The ³G terms of h¹⁸ with Coulomb repulsion on a sphere: a test of Hund's first rule by pair counting

18 electrons occupy the 22 states of one l = 5 shell, without spin–orbit coupling. With n_λ the number of pairs of orbital angular momentum λ,
H = 100 n₀ + 24 n₁ + 26 n₂ + n₃ + 4 n₄ − 11 n₅ − 5 n₆ − 16 n₇ − 5 n₈ − 14 n₉ + 21 n₁₀,
scaled and rounded from Coulomb repulsion on a sphere's surface, less its monopole part. Bound E, the lowest of the seven ³G terms, and compare it with the term that Hund's rules pick.

Bounds are rounded outwards (lower ones down, upper ones up), the certificate's collected terms down, and the distance to Hund's term up. Gaps and percentages come from the printed numbers.

Hund's term ⁵T occurs once and contains the determinant with m = 5, …, −5 up and m = 5, 4, 3, 2, 1, 0, −1 down. That has n₀ = 7/11, n₁ = 63/11, n₂ = 35/11, n₃ = 147/11, n₄ = 63/11, n₅ = 280/13, n₆ = 91/11, n₇ ≈ 30.33, n₈ = 119/11, n₉ ≈ 40.04 and n₁₀ = 147/11, so, from the unrounded numbers, E(⁵T) ≈ −777.51.

Minimizing ⟨H⟩ over mean n_λ ≥ 0, under conditions that every state obeys, bounds E from below. Of the 153 pairs, spin 1 makes Y = n₁ + n₃ + n₅ + n₇ + n₉ = S(S + 1)/2 + 3·18·16/8 = 109 triplets. L = 4 fixes X = 2 n₁ + 6 n₂ + 12 n₃ + 20 n₄ + 30 n₅ + 42 n₆ + 56 n₇ + 72 n₈ + 90 n₉ + 110 n₁₀ at 20 + 18·16·30 = 8660. So E ≥ −1964.0, at n₆ = 102/5, n₇ = 109 and n₈ = 118/5. The squares of the charge and spin multipoles of rank k ≤ 10 can't be negative: G_k = 18 + 2 Σ R_k n_λ ≥ 0 and G′_k = 54 + 2 (Σ_(λ odd) − 3 Σ_(λ even)) R_k n_λ ≥ 0, with the 6j symbol R_k = 11(−1)^λ{5 5 λ; 5 5 k}. The four holes form pairs too. In a channel of w = 2λ + 1 (singlet) or 3(2λ + 1) (triplet) states, reordering the operators counts h_λ = n_λ + w(1 − 2·18/22) ≥ 0 of them, so n₀ ≥ 7/11, n₁ ≥ 63/11, n₂ ≥ 35/11, n₃ ≥ 147/11, n₄ ≥ 63/11, n₅ ≥ 21, n₆ ≥ 91/11, n₇ ≥ 315/11, n₈ ≥ 119/11, n₉ ≥ 399/11 and n₁₀ ≥ 147/11. With v particles unpaired (the seniority), the quasi-spin Casimir gives n₀ = (18 − v)(6 − v)/44. Only v = 4 occurs here, so n₀ = 7/11.

Each step imposes the violated condition that raises the bound most. Only the closest runners-up are named, and bounds come from the unrounded minima.
1. G₂ = 18 + (390 n₀ + 351 n₁ + 277 n₂ + 176 n₃ + 60 n₄ − 55 n₅ − 149 n₆ − 198 n₇ − 174 n₈ − 45 n₉ + 225 n₁₀)/195 is −129 there. Imposing G₂ ≥ 0 gives E ≥ −1282.2, at n₄ ≈ 39.74, n₅ ≈ 35.40, n₆ ≈ 4.26 and n₉ ≈ 73.60. In its place, n₁₀ ≥ 147/11 would give −1578.0, n₁ ≥ 63/11 would give −1735.0 and n₃ ≥ 147/11 would give −1736.9.
2. G₄ = 18 + (234 n₀ + 156 n₁ + 36 n₂ − 69 n₃ − 107 n₄ − 60 n₅ + 36 n₆ + 96 n₇ + 36 n₈ − 108 n₉ + 36 n₁₀)/117 is −103 there. Imposing G₄ ≥ 0 gives E ≥ −923.5, at n₃ ≈ 35.89, n₆ ≈ 30.55, n₇ ≈ 32.76, n₉ ≈ 40.36 and n₁₀ ≈ 13.45. In its place, n₁₀ ≥ 147/11 would give −1069.4, G′₉ (which was −80) would give −1100.9 and n₁ ≥ 63/11 would give −1177.2.
3. G₆ = 18 + (13260 n₀ + 3978 n₁ − 5066 n₂ − 5032 n₃ + 2040 n₄ + 5015 n₅ − 1271 n₆ − 4878 n₇ + 4614 n₈ − 1665 n₉ + 225 n₁₀)/6630 is −48.9 there. Imposing G₆ ≥ 0 gives E ≥ −864.7, at n₁ ≈ 21.17, n₃ ≈ 5.01, n₅ ≈ 6.94, n₆ = 44, n₇ ≈ 9.62 and n₉ ≈ 66.25. In its place, n₅ ≥ 21 would give −868.0.
4. Imposing n₀ ≥ 7/11 gives E ≥ −827.5, at n₀ = 7/11, n₁ ≈ 20.21, n₃ ≈ 5.55, n₅ ≈ 6.90, n₆ = 477/11, n₇ ≈ 10.16 and n₉ ≈ 66.18. In its place, G₁₀ (which was −20) would give −834.3.
5. G₁₀ = 18 + (352716 n₀ − 293930 n₁ + 203490 n₂ − 116280 n₃ + 54264 n₄ − 20349 n₅ + 5985 n₆ − 1330 n₇ + 210 n₈ − 21 n₉ + n₁₀)/176358 is −17.5 there. Imposing G₁₀ ≥ 0 gives E ≥ −801.0, at n₀ = 7/11, n₁ ≈ 15.23, n₄ ≈ 21.62, n₅ ≈ 7.18, n₆ ≈ 16.02, n₇ ≈ 32.75, n₉ ≈ 53.83 and n₁₀ ≈ 5.72. In its place, n₁₀ ≥ 147/11 would give −806.9.
6. Imposing n₂ ≥ 35/11 gives E ≥ −797.3, at n₀ = 7/11, n₁ ≈ 15.75, n₂ = 35/11, n₄ ≈ 12.42, n₅ ≈ 9.86, n₆ ≈ 24.17, n₇ ≈ 25.00, n₉ ≈ 58.39 and n₁₀ ≈ 3.59. In its place, G′₃ (which was −92) would give −797.9.
7. Imposing n₁₀ ≥ 147/11 gives E ≥ −792.4, at n₀ = 7/11, n₁ ≈ 6.31, n₂ = 35/11, n₃ ≈ 11.16, n₅ ≈ 26.23, n₆ = 295/11, n₇ ≈ 22.53, n₉ ≈ 42.77 and n₁₀ = 147/11. In its place, G₅ (which was −46) would give −793.7.
8. Imposing n₄ ≥ 63/11 gives E ≥ −787.7, at n₀ = 7/11, n₁ ≈ 6.42, n₂ = 35/11, n₃ ≈ 8.76, n₄ = 63/11, n₅ ≈ 24.39, n₆ = 232/11, n₇ ≈ 27.30, n₉ ≈ 42.14 and n₁₀ = 147/11. In its place, n₇ ≥ 315/11 would give −788.5.
9. Imposing n₈ ≥ 119/11 gives E ≥ −786.1, at n₀ = 7/11, n₁ ≈ 3.70, n₂ = 35/11, n₃ ≈ 16.51, n₄ = 63/11, n₅ ≈ 22.28, n₆ = 113/11, n₇ ≈ 29.83, n₈ = 119/11, n₉ ≈ 36.69 and n₁₀ = 147/11. In its place, G′₃ (which was −42) would give −786.5.
10. Imposing n₁ ≥ 63/11 gives E ≥ −767.2, at n₀ = 7/11, n₁ = 63/11, n₂ = 35/11, n₃ ≈ 11.11, n₄ = 63/11, n₅ ≈ 27.99, n₆ = 113/11, n₇ ≈ 26.89, n₈ = 119/11, n₉ ≈ 37.28 and n₁₀ = 147/11. In its place, G₉ (which was −1.3) would give −785.3.
11. Imposing n₃ ≥ 147/11 gives E ≥ −755.4, at n₀ = 7/11, n₁ = 63/11, n₂ = 35/11, n₃ = 147/11, n₄ = 63/11, n₅ ≈ 23.02, n₆ = 113/11, n₇ ≈ 30.48, n₈ = 119/11, n₉ ≈ 36.41 and n₁₀ = 147/11. In its place, G₈ (which was −1.5) would give −763.3.
Now all 31 hold. For a certificate, subtract the conditions with rounded multipliers, collect terms, and give all 153 pairs the lowest coefficient:
H ≥ H − 4.8971 G₂ − 89.188 h₀ − 18.351 h₂ − 20.292 h₁₀ − 2.5593 h₄ − 2.2534 h₈ − 23.287 h₁ − 5.2235 h₃ + 9.0109 (Y − 109) + 0.054186 (X − 8660)
≥ −911.0548 + 1.0178 n₀ + 1.0174 n₁ + 1.0177 n₂ + 1.0176 n₃ + 1.0176 n₄ + 1.0177 n₅ + 1.0176 n₆ + 1.0177 n₇ + 1.0177 n₈ + 1.0177 n₉ + 1.0179 n₁₀
≥ −911.0548 + 153·1.0174 ≥ −755.4.

The best ³G vector in 97 determinants, with n_λ ≈ 0.64, 5.74, 3.19, 13.87, 6.24, 22.58, 9.50, 29.95, 11.06, 36.86, 13.37, gives E ≤ −742.4. Its excess of 13.0 over −755.4 comes from the certificate's terms (multiplier times value in the unrounded state), led by 4.8971·1.59 for G₂ (60%), 5.2235·0.508 for h₃ (20%), 2.5593·0.515 for h₄ (10%) and 2.2534·0.246 for h₈ (4%). The linear program (10 ms) leaves a gap of 37% of 35.2, that vector's distance to ⁵T. For O cubic in the fermion operators, O†O + OO† ≥ 0 has no three-body part. These T1 and T2 conditions (0.2 s) raise the bound to −750.9 (gap 24%).
So 26.6 ≤ E − E(⁵T) ≤ 35.2, with the lower bound from the run with T1 and T2, whose own certificate isn't printed. The ³G terms obey Hund's first rule, as is proved from step 10 on.

Lower and upper bounds on the lowest term of each of these types, measured from ⁵T:
term | how many | linear program | + T1, T2 | at most
³P | 5 | 24.4 | 27.9 | 34.4
³D | 4 | 23.6 | 27.5 | 35.3
³F | 8 | 22.5 | 27.1 | 35.1
³G | 7 | 22.1 | 26.6 | 35.2
³H | 10 | 21.6 | 25.9 | 37.0
³I | 8 | 20.9 | 25.2 | 34.6
³K | 10 | 20.2 | 24.3 | 34.0
³L | 8 | 19.3 | 23.3 | 34.9
³M | 9 | 18.3 | 22.2 | 30.7